A ground-state bootstrap for a spin-½ chain with XIZ, XX, ZX and Z terms

Each site n ∈ ℤ has a spin ½, with Pauli matrices Xₙ, Yₙ, Zₙ, and

H = Σₙ [−XₙZₙ₊₂ + XₙXₙ₊₁ + ZₙXₙ₊₁ − Zₙ].

Without a trial state, bound ⟨XₙXₙ₊₁⟩ and the energy per site, e, in every translation-invariant ground state.

Bounds are rounded outwards (lower ones down, upper ones up). Widths and percentages come from the printed bounds.

A ground state is stationary and no local operator A can lower its energy, so ⟨[H, A]⟩ = 0 and ⟨A†[H, A]⟩ ≥ 0. Here

[H, Xₙ] = 2i(−Yₙ + YₙXₙ₊₁ − Xₙ₋₂Yₙ),
[H, Yₙ] = 2i(Xₙ + Xₙ₋₁Zₙ + Zₙ₋₁Zₙ − XₙXₙ₊₁ + ZₙXₙ₊₁ + Xₙ₋₂Xₙ − ZₙZₙ₊₂),
[H, Zₙ] = 2i(−Xₙ₋₁Yₙ − Zₙ₋₁Yₙ − YₙXₙ₊₁ + YₙZₙ₊₂).

A semidefinite program over locally translation-invariant density matrices on four spins gives only ⟨XₙXₙ₊₁⟩ ≥ −1. Each line adds one equation, or the real part of one inequality, rescaled and with its strings translated to the origin. It was picked for its gain and brevity, from up to 12 violated ones tried at that step. Its value at the previous optimum and the program's new bound follow.
- A = Y₁: ⟨X₁ − X₁X₂ + X₁Z₂ + Z₁X₂ + Z₁Z₂ + X₁X₃ − Z₁Z₃⟩ = 0 (was 2.00), and now ⟨XₙXₙ₊₁⟩ ≥ −0.765.
- A = Z₁Y₂X₃: ⟨Z₁Z₂ + Z₁X₂X₃ − Z₁Y₂Y₃ − X₁Y₂Y₃X₄ + X₁Z₂X₃X₄ − Z₁Z₂X₃Z₄⟩ = 0 (was −0.95), and now ⟨XₙXₙ₊₁⟩ ≥ −0.737.
- A = X₁Y₂: ⟨Z₁ + X₁X₂ − Y₁Y₂ + X₁Z₂X₃ − X₁Z₂Z₄ − X₁Y₃Y₄⟩ = 0 (was −0.52), and now ⟨XₙXₙ₊₁⟩ ≥ −0.716.
- A = Y₁Z₂: ⟨X₁Z₂ + X₁Z₂Z₃ − Y₁Y₂X₃ + Y₁Y₂Z₄ + X₁X₃Z₄⟩ = 0 (was 0.12), and now ⟨XₙXₙ₊₁⟩ ≥ −0.714.

Starting afresh from ⟨XₙXₙ₊₁⟩ ≤ 1:
- A = 3Z₂ + iX₁Y₂: ⟨Z₁ − 10X₁X₂ − 5Z₁X₂ − 3X₁X₃ + 6X₁Z₃ + 3X₁Z₄⟩ ≥ 3 (was −13.00), and now ⟨XₙXₙ₊₁⟩ ≤ 0.476.
- A = Z₁ + 2Z₂ + iY₁Z₂: ⟨2X₁ − Z₁ + 14X₁X₂ + 2X₁Z₂ − 4Y₁Y₂ + 4Z₁X₂ + 2X₁X₃ − 6X₁Z₃⟩ ≤ 0 (was 2.99), and now ⟨XₙXₙ₊₁⟩ ≤ 0.380.
- A = Y₁X₂: ⟨X₁ − Z₁ − X₁X₂ + Y₁Y₂ + X₁Y₂Y₃ − X₁Z₂X₃ − Y₁Y₂X₃ + Z₁X₂Z₃ − Z₁Z₂X₃ − X₁X₃X₄⟩ = 0 (was −0.56), and now ⟨XₙXₙ₊₁⟩ ≤ 0.363.
- A = X₂ + iY₂ + X₁Z₂: ⟨4Z₁ − 5X₁X₂ − Y₁Y₂ − 3Z₁X₂ − 2X₁X₃ + 5X₁Z₃ + 2X₁Z₄ + X₁Z₂X₃ − X₁Z₂Z₄ − X₁Y₃Y₄⟩ ≥ 4 (was 2.83), and now ⟨XₙXₙ₊₁⟩ ≤ 0.347.

Starting afresh from e ≤ 1.661:
- A = Z₁ + 3iY₁X₂: ⟨9Z₁ − 10X₁X₂ + 3X₁Z₂ − 14Z₁X₂ − 3X₁X₃ + 14X₁Z₃ − 3Z₁X₃⟩ ≥ 3 (was −24.04), and now e ≤ 0.238.
- A = 2X₁ + 2iY₁ − X₁X₂: ⟨2X₁ + 7Z₁ − 4X₁X₂ − 9Z₁X₂ + 7X₁Z₃ + 2X₁X₄ − 2X₁Z₃X₄⟩ ≥ 6 (was −1.67), and now e ≤ −0.352.
- A = 2X₁Z₂ + iY₁Z₂: ⟨4X₁ − 5Z₁ + 10X₁X₂ + Z₁X₂ − 11X₁Z₃ − 4Z₁X₂X₃ + 4Z₁X₂Z₄⟩ ≤ −4 (was 4.29), and now e ≤ −0.539.

The state may be averaged over complex conjugation and over the Pauli strings that commute with H, which settles many equations. With the remaining ones that fit the window (for single strings A within it), and the inequalities of all A on k adjacent spins, the bounds are as follows. Widths are those of e, relative to the estimate |e| ≈ 1.74293 from the trial state below.

spins | k | equations | ⟨XₙXₙ₊₁⟩ | e | width / |e| | time
3 | 1 | 1 | −0.741 to 0.506 | −1.793 to −0.464 | 76% | 0.08 s
4 | 2 | 6 | −0.697 to 0.106 | −1.778 to −0.966 | 47% | 0.2 s
5 | 3 | 28 | −0.679 to −0.206 | −1.74538 to −1.207 | 31% | 2 s
6 | 3 | 121 | −0.678 to −0.276 | −1.7451 to −1.247 | 29% | 29 s

A matrix-product state of bond dimension 32 has ⟨XₙXₙ₊₁⟩ = −0.6766 and proves e ≤ −1.74293. On five spins:

conditions | ⟨XₙXₙ₊₁⟩
equations only | −0.683 to 0.704
equations, k = 1 | −0.683 to 0.235
equations, k = 2 | −0.683 to 0.001
equations, k = 3 | −0.679 to −0.206
e ≤ −1.74293 only | −0.708 to −0.631
equations, k = 3, e ≤ −1.74293 | −0.679 to −0.666

The interval from commutators, of width 0.473, is 6.1 times wider than the one from the trial energy, of width 0.077. On five spins positivity alone gives e ≥ −1.74607, and commutators raise that to −1.74538, closing about 22% of its gap to −1.74293. Without a trial state, the best bounds are −0.678 ≤ ⟨XₙXₙ₊₁⟩ ≤ −0.276 and −1.7451 ≤ e ≤ −1.247. They come from the first table's row for six spins. The programs' certificates are not printed.